A particle in a polyiamond of 30 triangles

·· ·· ·· ▲A ▼B ▲C ▼D ▲E ·· ··
·· ·· ▲F ▼G ▲H ▼I ▲J ▼K ▲L ··
·· ▲M ▼N ▲O ▼P ▲Q ▼R ▲S ▼T ▲U
▲V ▼W ▲X ▼Y ▲Z ▼a ▲b ▼c ▲d ··

These equilateral triangles of side 1 are joined along their common edges. Bound the lowest eigenvalue λ₁ of the continuum −∇² with hard walls. Then enclose the next levels.

Bounds are rounded outwards (lower ones down, upper ones up), and the tabulated levels μ are rounded down. Gaps and ratios come from the printed bounds.

The area is 15√3/2, so Faber–Krahn gives λ₁ ≥ 1.398. Along the three lattice directions, chord lengths ℓ are at most (5, 4, 4) in P, Q, R and a; (4, 4, 4) in G, H, I and J; (5, 4, 3) in N, O, S, Y, Z, b and c. Each chord costs at least π²/ℓ², |∇ψ|² is 2/3 of the three squared derivatives' sum, and no triangle, listed or not, has a smaller Σ1/ℓ² than the first, so λ₁ ≥ (2π²/3)(1/25 + 1/16 + 1/16) ≥ 1.085.

Crouzeix–Raviart functions are linear on each triangle and match only at edge midpoints. Their lowest level μ obeys μu = 16u − 4s, where s sums u over the other edges of an edge's two triangles. By Collatz–Wielandt, the largest s/u for any positive u on the 37 inner edges bounds μ from below:

edge | u | s | s/u ≤
AB | 18 | 33 + 30 = 63 | 3.500
AG | 33 | 18 + 36 + 65 = 119 | 3.607
BC | 30 | 18 + 30 + 61 = 109 | 3.634
CD | 30 | 30 + 61 + 18 = 109 | 3.634
CI | 61 | 30 + 30 + 80 + 79 = 219 | 3.591
DE | 18 | 30 + 32 = 62 | 3.445
EK | 32 | 18 + 63 + 35 = 116 | 3.625
FG | 36 | 33 + 32 + 65 = 130 | 3.612
FN | 32 | 36 + 27 + 52 = 115 | 3.594
GH | 65 | 33 + 36 + 80 + 85 = 234 | 3.600
HI | 80 | 61 + 65 + 85 + 79 = 290 | 3.625
HP | 85 | 65 + 80 + 76 + 87 = 308 | 3.624
IJ | 79 | 61 + 80 + 63 + 83 = 287 | 3.633
JK | 63 | 32 + 79 + 83 + 35 = 229 | 3.635
JR | 83 | 79 + 63 + 86 + 73 = 301 | 3.627
KL | 35 | 32 + 63 + 29 = 124 | 3.543
LT | 29 | 35 + 48 + 22 = 105 | 3.621
MN | 27 | 32 + 14 + 52 = 98 | 3.630
MW | 14 | 27 + 8 + 14 = 49 | 3.500
NO | 52 | 32 + 27 + 76 + 52 = 187 | 3.597
OP | 76 | 85 + 52 + 52 + 87 = 276 | 3.632
OY | 52 | 52 + 76 + 28 + 33 = 189 | 3.635
PQ | 87 | 85 + 76 + 86 + 69 = 316 | 3.633
QR | 86 | 83 + 87 + 69 + 73 = 312 | 3.628
Qa | 69 | 87 + 86 + 39 + 38 = 250 | 3.624
RS | 73 | 83 + 86 + 48 + 48 = 265 | 3.631
ST | 48 | 29 + 73 + 48 + 22 = 172 | 3.584
Sc | 48 | 73 + 48 + 30 + 22 = 173 | 3.605
TU | 22 | 29 + 48 = 77 | 3.500
VW | 8 | 14 + 14 = 28 | 3.500
WX | 14 | 14 + 8 + 28 = 50 | 3.572
XY | 28 | 52 + 14 + 33 = 99 | 3.536
YZ | 33 | 52 + 28 + 39 = 119 | 3.607
Za | 39 | 69 + 33 + 38 = 140 | 3.590
ab | 38 | 69 + 39 + 30 = 138 | 3.632
bc | 30 | 48 + 38 + 22 = 108 | 3.600
cd | 22 | 48 + 30 = 78 | 3.546

So μ ≥ 16 − 4×229/63 = 92/63, from JK. Liu's bound 1/λ₁ ≤ 1/μ + (0.1893h)² allows for what such functions miss on triangles of side h. With h = 1 it gives λ₁ ≥ 1.387. From above, take a continuous piecewise linear ψ with these values on the lattice with h = 1/2, where dots lie on the wall:

                 ·   ·   ·   ·   ·
               ·   4   6   6   4   ·
             ·   6  11  12  10   6   ·
           ·   7  13  16  15  12   6   ·
         ·   6  13  17  18  16  11   5   ·
       ·   5  10  15  17  16  13   7   2   ·
     ·   3   7  10  13  13  11   7   ·   ·   ·
   ·   1   3   5   7   7   7   5   2   ·
 ·   ·   ·   ·   ·   ·   ·   ·   ·   ·   ·

With Σψ² = 4634 and Σψψ′ = 12516 over neighbouring pairs, λ₁ ≤ 32(13902 − 12516)/(13902 + 12516) ≤ 1.679. On finer meshes, the same two methods give:

h | edges | μ | lower | upper | gap/upper | time
1/2 | 164 | 1.5848 | 1.562 | 1.670 | 6.5% | 10 ms
1/4 | 688 | 1.6029 | 1.597 | 1.630 | 2.0% | 30 ms
1/8 | 2816 | 1.609 | 1.607 | 1.619 | 0.74% | 60 ms
1/16 | 11392 | 1.6115 | 1.6111 | 1.6150 | 0.24% | 1.2 s (also bounding λ₂ to λ₉)

The finest mesh also proves λ₂ ≥ ρ = 3.65. For a normalized trial state u of energy Λ < ρ and a field σ with div σ = −Λu, let η² = ∫|σ − ∇u|². Lehmann–Goerisch gives 1/λ₁ ≤ 1/Λ + ρη²/(Λ²(ρ − Λ)).

degree | triangles | η² | lower | upper Λ | gap/upper | time
2 | 120 | 0.00547 | 1.6072 | 1.6170 | 0.61% | 20 ms
4 | 120 | 0.0014 | 1.6114 | 1.6140 | 0.16% | 30 ms
2 | 148, graded | 0.00091 | 1.6122 | 1.6139 | 0.11% | 20 ms
4 | 176, graded | 6.5×10⁻⁶ | 1.613042 | 1.6130544 | 0.00077% | 40 ms

With λ₆ ≥ 8.3 and five trial states of degree 4, the matrix form of the same bound gives:

level | Liu, h = 1/16 | lower | upper | upper over λ₁'s
2 | 3.655 | 3.66131 | 3.66137 | 2.27
3 | 4.305 | 4.31400 | 4.31413 | 2.67
4 | 6.286 | 6.29540 | 6.29543 | 3.90
5 | 7.467 | 7.4910 | 7.4926 | 4.64